One qubit and two modes with rotating-wave and transverse coupling

With Pauli matrices X, Y, Z and untruncated oscillators a and b, in units of a's quantum,
H = Z + a†a + 1.5b†b + [(0.8X − 0.8iY)a† + h.c.] + 0.6X(b + b†).
Bound the ground energy E from below, by sums of squares and by constraints on the ground state's moments.

Bounds are rounded outwards (lower ones down, upper ones up). Gaps and percentages come from the printed numbers, unless stated otherwise.

H is real and commutes with Z(−1)^(a†a + b†b). A Ritz state with up to 8 quanta gives E ≤ −1.33036537, which is S ≈ 0.330 below the uncoupled level at −1.000. Dropping the squares A†A with A = 0.8X − 0.8iY + a and 1.5A†A with A = 0.4X + b leaves −1.52 − 0.28Z, so E ≥ −1.8000, a gap of 1.4 S.

Any other squares A†A may be dropped too, if what remains acts on the qubit alone. Letting A combine a, a†, b, b† and qubit operators of the same symmetry gives −1.5685, closing 49% of that gap. Further terms in A, the best pair first:
Za and Za†: −1.3469, 96% closed (in their place, the pair with Zb would reach about −1.4875).
Zb and Zb†: −1.3410, 98% closed.

Pruned and rounded, such a certificate is H = R + Σ Qᵢⱼvᵢ†vⱼ, with Q positive semidefinite and given by its lower triangle:
v = (X, iY, a, a†, b, b†, Za, Za†),
Q = [0.799; −0.428, 0.381; 0.16, −0.039, 0.083; 0.157, −0.042, 0.077, 0.076; 0.494, −0.079, −0.021, −0.021, 1.479; 0.106, −0.079, 0.021, 0.021, 0, 0.021; −0.6, 0.532, −0.072, −0.075, −0.021, −0.115, 0.756; 0.203, −0.049, 0.075, 0.072, 0.115, 0.021, −0.077, 0.085].
Expanding reproduces H's terms with oscillators, for example:
Xa: 0.16 + 0.157 + 0.532 − 0.049 = 0.8
iYa: 0.6 + 0.203 + 0.039 − 0.042 = 0.8
Xb: 0.494 + 0.106 = 0.6
a†a: 0.083 + 0.076 + 0.756 + 0.085 = 1
b†b: 1.479 + 0.021 = 1.5
iYb: 0.079 − 0.079 = 0
a²: 0.077 − 0.077 = 0
ab: 0.021 − 0.021 = 0
b†a: −0.021 + 0.021 = 0
Za²: 0.075 − 0.075 = 0
What remains is R = −1.362, so E ≥ −1.362. This short version closes 93% of the first gap.

Allowing every A that is linear in the oscillators is the same as minimizing ⟨H⟩ over moments of degree 2 with all ⟨A†A⟩ ≥ 0, and gives −1.3410. An eigenstate also has ⟨[H, O]⟩ = 0, which that optimum violates. Of the most violated cases, these four gain most, with shares from unrounded bounds:
[H, Xb] = −0.6 − 1.5Xb + 2iYb + 1.6(Zab − Za†b) has the mean 0.079. Imposed alone, it closes 15% of what is left.
[H, iYb] = −0.6Z + 2Xb − 1.5iYb − 1.6(Zab + Za†b) − 1.2(Zb² + Zb†b) has the mean −0.073. Imposed alone, it closes 6.4% of what is left.
[H, Xa] = −0.8 − 0.8Z − Xa + 2iYa + 1.6(Za² − Za†a) has the mean 0.062. Imposed alone, it closes 3.9% of what is left.
[H, iYa] = −0.8 − 0.8Z + 2Xa − iYa − 1.6(Za² + Za†a) − 1.2(Zab + Zb†a) has the mean −0.049. Imposed alone, it closes 1.7% of what is left.
A ground state has ⟨O†[H, O]⟩ ≥ 0 as well, since O cannot lower its energy. The cases that limit the fourth moments are
O = a²: ⟨1.6Xa†²a − 1.6iYa†²a + 2a†²a²⟩ ≤ 0.
O = ab: ⟨0.6Xa†b†a + 0.8Xa†b†b − 0.8iYa†b†b + 2.5a†b†ab⟩ ≤ 0.
O = b²: ⟨1.2Xb†²b + 3b†²b²⟩ ≤ 0.

In the table O runs over the products whose commutator fits the degree, and ⟨Oᵢ†[H, Oⱼ]⟩ is a positive matrix.
constraints | moments | lower bound | gap/S | time
degree 2: squares | 17 | −1.3410 | 0.032 | 10 ms
and [H, O] | 17 | −1.3388 | 0.026 | 10 ms
and O†[H, O] | 17 | −1.3388 | 0.026 | 20 ms
degree 4: squares alone | 75 | −1.3410 | 0.032 | 50 ms
and O†[H, O] for O = a², ab, b² | 75 | −1.33049 | 3.8e-4 | 40 ms
and [H, O] | 75 | −1.330444 | 2.4e-4 | 50 ms
and O†[H, O] | 75 | −1.33036558 | 6.4e-7 | 90 ms
Squares of degree 4 alone gain nothing, as their quartic terms cannot cancel. The solver's residuals are bounded with the ground state's ‖aᵏψ‖ ≤ 1.6ᵏ and ‖bᵏψ‖ ≤ 0.4ᵏ, which follow from taking those powers for O. Maximizing ⟨H⟩ under the last row's constraints gives E ≤ −1.314 with no trial state.

With ⟨H⟩ held below the Ritz bound, the sixth row encloses these moments of the equal mixture of ground states:
moment | first row's optimum (uncertified) | proved
⟨Z⟩ | −0.252 | [−0.2792, −0.2787]
⟨Xa⟩ | −0.569 | [−0.5307, −0.5301]
⟨iYa⟩ | −0.409 | [−0.4007, −0.4001]
⟨Xb⟩ | −0.290 | [−0.2693, −0.2691]
⟨a²⟩ | 0.128 | [0.1036, 0.1044]
⟨a†a⟩ | 0.679 | [0.6284, 0.6291]
⟨b†b⟩ | 0.097 | [0.0880, 0.0882]